3-state Potts model on the garnet lattice, with J₁, J₂, J₃ and J₄

The infinite garnet lattice has sites (0,2,−3), (−1,0,−2), (3,0,−2), (0,−2,−1), (2,−3,0), (−2,−1,0), (2,1,0), (−2,3,0), (0,2,1), (−3,0,2), (1,0,2), (0,−2,3), repeated with periods (4,4,4), (4,−4,4) and (−4,4,4), with metric R² = x² + y² + z². Each site has one of 3 colours s, and H = Σ J δ(sᵢ, sⱼ), counting each pair once, with couplings labelled by symmetry class.

class | R² | example | pairs per site
1 | 6 | (2,1,0) to (0,2,1) | 2
2 | 14 | (−2,−1,0) to (0,2,1) | 4
3 | 16 | (2,−3,0) to (2,1,0) | 1
4 | 20 | (−2,−1,0) to (2,1,0), ends share no class-1 neighbours | 2

Bound the ground-state energy per site, E₀, for (J₁, J₂, J₃, J₄) = (12, 7, 7, 5), (5, 2, −4, 5) and (12, 12, 9, 2).

With spatial averages P = ⟨δ(sᵢ, sⱼ)⟩, the energy per site is E = 2J₁P₁ + 4J₂P₂ + J₃P₃ + 2J₄P₄. An inequality that holds in every state of a small cluster can be averaged over all the cluster's symmetry images. That makes it a linear constraint on these moments in any configuration, periodic or not. Below, a, b, c, … are the values on a cluster's sites, in order, and brackets give the classes of their pairs. Each step adds a constraint that the last optimum violates, and minimizes E again. The steps were picked from a wider search, with the final certificate known.

For (12, 7, 7, 5), E = 24P₁ + 28P₂ + 7P₃ + 10P₄. Term by term, E ≥ 0 at the moments (P₁, P₂, P₃, P₄) = (0, 0, 0, 0).
On the tetrahedron a (−2,−1,0), b (2,1,0), c (0,2,1), d (1,0,2) [bc, bd, cd in class 1; ac, ad in 2; ab in 4], unit weights give ⟨Σ N²⟩ = 4 + 6P₁ + 4P₂ + 2P₄ ≥ 4+1+1, or L₁ = −1 + 3P₁ + 2P₂ + P₄ ≥ 0. Here N is the total weight of the sites of one colour, and 3 integers with a given sum have the least Σ N² when as equal as possible. It was −1 at the last optimum; now linear programming gives E ≥ 8 at (1/3, 0, 0, 0).
On the tetrahedron a (0,−2,−1), b (2,−3,0), c (2,1,0), d (1,0,2) [ab, cd in 1; ac, ad, bd in 2; bc in 3], unit weights give ⟨Σ N²⟩ = 4 + 4P₁ + 6P₂ + 2P₃ ≥ 4+1+1, or L₂ = −1 + 2P₁ + 3P₂ + P₃ ≥ 0. It was −1/3; now E ≥ 31/3 at (1/3, 0, 1/3, 0).
On the rectangle a (−1,0,−2), b (−2,−1,0), c (2,1,0), d (1,0,2) [ab, cd in 1; ac, bd in 2; ad, bc in 4], unit weights give ⟨Σ N²⟩ = 4 + 4P₁ + 4P₂ + 4P₄ ≥ 4+1+1, or L₃ = −1 + 2P₁ + 2P₂ + 2P₄ ≥ 0. It was −1/3; now E ≥ 45/4 at (1/8, 1/4, 0, 1/8).
On a (−1,0,−2), b (−2,−1,0), c (2,1,0), d (0,2,1), e (1,0,2) [ab, cd, ce, de in 1; ac, ad, bd, be in 2; ae, bc in 4], unit weights give ⟨Σ N²⟩ = 5 + 8P₁ + 8P₂ + 4P₄ ≥ 4+4+1, or L₄ = −1 + 2P₁ + 2P₂ + P₄ ≥ 0. It was −1/8; now E ≥ 12 at (1/2, 0, 0, 0).
On a (−1,0,−2), b (−2,−1,0), c (2,1,0), d (0,2,1), e (1,0,2), with [ab] for δ(a, b), add these lines, whose means follow the arrows:
  2[ab] + [cd] + [ce] + [de] → 5P₁
  2([ac] + [ad] + [bd] + [be]) → 8P₂
  2([ae] + [bc]) → 4P₄
Over 3⁵ states the least sum is 3, so L₅ = −3 + 5P₁ + 8P₂ + 4P₄ ≥ 0. It was −1/2; now E ≥ 110/9 at (1/3, 1/9, 0, 1/9).
The certificate is E − 110/9 = (8/3)L₂ + (74/9)L₄ + (4/9)L₅ + (13/3)P₃, in which no term is negative. From above, a search of periodic cells suggests colour 1 at (5,0,−6), (3,4,−6), (4,2,−5), (0,2,−3), (−1,0,−2), (1,4,−2), (−2,−1,0), (2,5,0), (4,−2,1), (4,2,3), (−2,1,4), (2,3,4), (−1,0,6), (1,4,6), (0,−2,7), (4,−2,9); colour 2 at (0,−2,−5), (2,−1,−4), (−2,5,−4), (3,0,−2), (5,4,−2), (4,2,−1), (0,2,1), (1,0,2), (−1,4,2), (0,−2,3), (4,−2,5), (3,0,6), (5,4,6), (2,1,8), (−2,3,8), (0,2,9); otherwise colour 3, with periods (8,0,0), (0,8,0), (0,0,16) (48-site cell). Per cell 32 of 96, 24 of 192, 0 of 48 and 8 of 96 pairs are alike, and the moments are (1/3, 1/8, 0, 1/12), so 110/9 ≤ E₀ ≤ 37/3. The gap, (8/3)·(1/24) = 1/9, comes from L₂ = 1/24. The search did not close it.
Relative to the ordering energy (a uniformly random configuration’s energy minus this one’s), 23 − 37/3 = 32/3, the gap went 116%, 41%, 19%, 10%, 3.1%, 1.0%, and dropping one constraint widens it to 22% (L₂), 10% (L₄) or 3.1% (L₅). The simpler choice of colour 1 at (−1,0,−2), (2,1,0), (−2,3,0), (5,0,2); colour 2 at (3,0,−2), (0,2,1), (1,0,2), (0,−2,3); otherwise colour 3, with periods (4,4,4), (4,−4,4), (−4,4,4) (12-site cell) has moments (1/3, 1/6, 0, 0), so the certificate's nonzero term is L₂ = 1/6, and it lies (8/3)·(1/6) = 4/9 above the lower bound.

For (5, 2, −4, 5), E = 10P₁ + 8P₂ − 4P₃ + 10P₄. With L₁ to L₅, E ≥ 0 at (0, 1/2, 1, 0).
On (2,−3,0), (2,1,0), (1,0,2) [bc in 1; ac in 2; ab in 3], weights −1, 1, 1 give ⟨Σ N²⟩ = 3 + 2P₁ − 2P₂ − 2P₃ ≥ 1, or L₆ = 1 + P₁ − P₂ − P₃ ≥ 0. It was −1/2; now E ≥ 1/2 at (1/4, 1/4, 1, 0).
The certificate is E − 1/2 = (9/2)L₄ + L₆ + 3(1 − P₃) + (11/2)P₄. Take colour 1 at (−2,−1,0), (−2,3,0), (0,2,1), (0,2,5); colour 2 at (−1,0,−2), (3,0,−2), (2,1,0), (2,5,0); otherwise colour 3, with periods (4,4,4), (4,−4,4), (−4,4,4) (12-site cell). Per cell 6 of 24, 12 of 48, 12 of 12 and 0 of 24 pairs are alike, which matches the optimum, so E₀ = 1/2.
Relative to the ordering energy, 8 − 1/2 = 15/2, the gap went 6.7%, 0, and dropping one constraint reopens it to 6.7% (L₆). Dropping just L₄ costs nothing. For general couplings the multipliers are (J₁ + 2J₂)/2 on L₄, J₁ − 2J₂ on L₆, 2J₂ − J₁ − J₃ on (1 − P₃) and (4J₄ − J₁ − 2J₂)/2 on P₄. Varying J₂ alone, the proof holds for 1/2 ≤ J₂ ≤ 5/2.

For (12, 12, 9, 2), E = 24P₁ + 48P₂ + 9P₃ + 4P₄. With L₁ to L₆, E ≥ 37/3 at (1/3, 0, 1/3, 1/3).
The certificate is E − 37/3 = 9L₂ + (4/3)L₄ + (2/3)L₅ + 13P₂. Take colour 1 where x + y ≡ 5, 7 mod 8; colour 2 for 2, 6; otherwise colour 3 (12-site cell). Per cell 8 of 24, 0 of 48, 4 of 12 and 8 of 24 pairs are alike, which matches the optimum, so E₀ = 37/3.
Relative to the ordering energy, 85/3 − 37/3 = 16, dropping one constraint reopens the gap to 52% (L₂), 1.2% (L₄) or 2.1% (L₅). As P₄ = 1/3 − (5/3)L₄ + (2/3)L₅ − 2P₂, any configuration within ε of E₀ has 1/3 − (5/4)ε ≤ P₄ ≤ 1/3 + ε.

The searches whose results were kept took 0.7 s.